The second Pᵉ level of three bosons on a centre of charge 4, by projecting the repulsion

Three identical spinless bosons of unit mass and charge −1 move around a fixed charge Z = 4. In the continuum and in atomic units, H = Σᵢ(pᵢ²/2 − 4/rᵢ) + Σᵢ<ⱼ 1/rᵢⱼ. The sector Pᵉ has L = 1 and even parity, with multiplets at E₁ ≤ E₂ ≤ …. Enclose E₂.

Bounds and ranges are rounded outwards (lower ends down, upper ends up), with the blocks' levels rounded down. The shares kept and each step's gap come from the printed numbers.

Without repulsion the orbitals lie at −8/n², and Pᵉ begins with 1s2p3p at −10.8889; 1s2p4p at −10.5; 1s2p5p at −10.32. So E₂ ≥ −10.5. As Z → ∞ the second level becomes 1s2p4p. The hydrogenic Slater integrals of 1s2p4p, in units of Z, are F⁰ = 59/243, G¹ = 112/2187 for 1s2p; F⁰ = 120149/1953125, G¹ = 270144/48828125 for 1s4p; F⁰ = 1457/26244, F² = 65/6561, G⁰ = 560/177147, G² = 2128/531441 for 2p4p.

For a projector P on pair functions, Cauchy–Schwarz gives 1/r₁₂ ≥ P(P r₁₂ P)⁻¹P (Bazley). With a single function this replaces ⟨1/r₁₂⟩ by 1/⟨r₁₂⟩. At Z = 4 the three pairs of 1s2p4p Pᵉ are:
pair | number | ⟨1/r₁₂⟩ | ⟨r₁₂⟩ | share kept
1s2p P° | 1 | F⁰ + G¹/3 = 1.039 | 1.277 | 75%
1s4p P° | 1 | F⁰ + G¹/3 = 0.2534 | 5.763 | 68%
2p4p Pᵉ | 1 | F⁰ − F²/5 − G⁰ + G²/5 = 0.2047 | 5.926 | 82%
Summed over pairs, that keeps 1.13 of a repulsion of 1.50.

Let P cover all pairs from 1s, 2p–4p, so that a boson outside this set feels no repulsion. Lower all omitted orbitals of each l to the first of them, written for instance ≥3d (Fox). This comparison Hamiltonian splits into blocks. The inner block, with all three in the set, has three states, starting at −9.4831 and −9.2479. The others have infinitely degenerate levels. Here are the lowest few, one for each symmetry of the core, which is named by its largest component:
1s + ≥3d, ≥3d: −8.0000 − 8/9 − 8/9 ≥ −9.7778
1s2p P° + ≥5p: −9.1921 − 8/25 ≥ −9.5121
The first undercuts −9.2479, so E₂ ≥ −9.7778.

Next we add hydrogenic shells or compact orbitals r^(l+j) exp(−3.2r), j = 0, 1, …, whose one-boson levels are also replaced by lower bounds. Compact (1,1) means one s and one p in all. At each step E₂ lies above the lesser of the two block columns, and below full CI in the same orbitals, all verified in interval arithmetic. Gaps are relative to 1.2455, the best CI energy's rise above −10.5, and times leave out the integrals and the other moves.
step | added | states | inner block's second level | lowest other block | CI | gap | seconds | other moves tried, and their gaps
1 | 1s, 2p–4p | 3 | −9.2479 | 1s + ≥3d, ≥3d at −9.7778 | −8.8491 | 75% | 0.08 | –
2 | 5p–6p, 3d | 35 | −9.3365 | P° + ≥7p at −9.3496 | −9.2269 | 9.9% | 0.03 | –
3 | compact (1,1) | 66 | −9.3027 | P° + ≥7p at −9.3170 | −9.2459 | 5.7% | 0.04 | 7p: 8.7%
4 | compact (2,2,1) | 166 | −9.2712 | P° + ≥7p at −9.2884 | −9.2529 | 2.9% | 0.09 | 7p: 4.5%
5 | 7p | 217 | −9.2711 | P° + ≥8p at −9.2501 | −9.2529 | 1.5% | 0.1 | compact (3,3,2,1): 2.4%
6 | compact (3,3,2,1) | 465 | −9.2660 | P° + ≥8p at −9.2455 | −9.2538 | 0.98% | 0.1 | 8p: 1.5%; 4d: 1.4%
7 | compact (5,4,3,2) | 916 | −9.2631 | P° + ≥8p at −9.2429 | −9.2542 | 0.71% | 0.2 | 8p: 0.98%; 4d: 0.94%
8 | compact (7,6,5,4,3) | 2925 | −9.2602 | P° + ≥8p at −9.2403 | −9.2544 | 0.47% | 0.6 | 8p: 0.71%; 4d: 0.68%
9 | 4d | 3343 | −9.2598 | P° + ≥8p at −9.2403 | −9.2545 | 0.43% | 0.6 | 8p: 0.47%
10 | 8p | 3694 | −9.2598 | P° + ≥9p at −9.2141 | −9.2545 | 0.43% | 0.7 | –
Step 2 moves the limiting block's ≥3d to ≥4d for two bosons, worth 8(1/9 − 1/16 + 1/9 − 1/16) = 0.778, and the bound, now set by P° + ≥7p, gains 0.4282. Step 5 moves the limiting block's ≥7p to ≥8p, worth 8(1/49 − 1/64) = 0.0383, and the bound, now set by the inner block, gains 0.0173. Thus −9.2598 ≤ E₂ ≤ −9.2545, from step 10.

These diagnostics are uncertified, and use unrounded values. The last CI state's repulsion of 1.00 comes mainly from the pair symmetries below. The fourth column is the share that the projection misses in each step's own CI state. The last is how far the second inner level, whichever state that then is, falls if this symmetry's repulsion is dropped.
symmetry | pairs | repulsion | missed at steps 1–10 | fall
P° | 2.00 | 0.882 | 24%, 9.3%, 4.0%, 1.7%, 1.7%, 1.1%, 0.85%, 0.54%, 0.53%, 0.53% | 1.05
Pᵉ | 1.00 | 0.118 | 14%, 1.7%, 1.5%, 0.92%, 0.91%, 0.68%, 0.59%, 0.49%, 0.16%, 0.16% | 0.136
In all 0.0049 is missed, 96% of it in P° pairs, against a last gap of 0.0053. Traces aside, the CI state (in brackets, the inner block's) has 1.000 (1.000) s and 2.000 (1.999) p bosons, and in unscreened orbitals it includes 66% (66%) 1s2p5p, 10% (10%) 1s2p3p, 9.1% (9.4%) 1s2p4p and 7.6% (7.3%) 1s3p5p.

A core with L = 0 and even parity can't couple with a free boson to Pᵉ. The Pᵉ continuum starts at the lowest P° level of two bosons, which a separate calculation puts in [−9.1108, −9.1107]. So E₂ is bound by 0.1437 to 0.1491. Step 10's other eigenvalues put E₁ in [−9.3906, −9.3849]. With the inner block's next level in place of its second, the lower bound on E₃ first clears −9.2545 at step 5, with −9.2501, and reaches −9.2141 at step 10, which proves E₃ − E₂ ≥ 0.0404.

Beyond first order, Δ = E₂ + (21/32)Z² − 0.37441Z lies in [−0.2575, −0.2521]. Projection and CI at other charges give:
Z = 6 (1s, 2p–6p, 3d–4d + 25 compact): E₂ in [−21.646, −21.632], Δ in [−0.268, −0.253]
Z = 10 (1s, 2p–6p, 3d–4d + 25 compact): E₂ in [−62.166, −62.136], Δ in [−0.286, −0.255]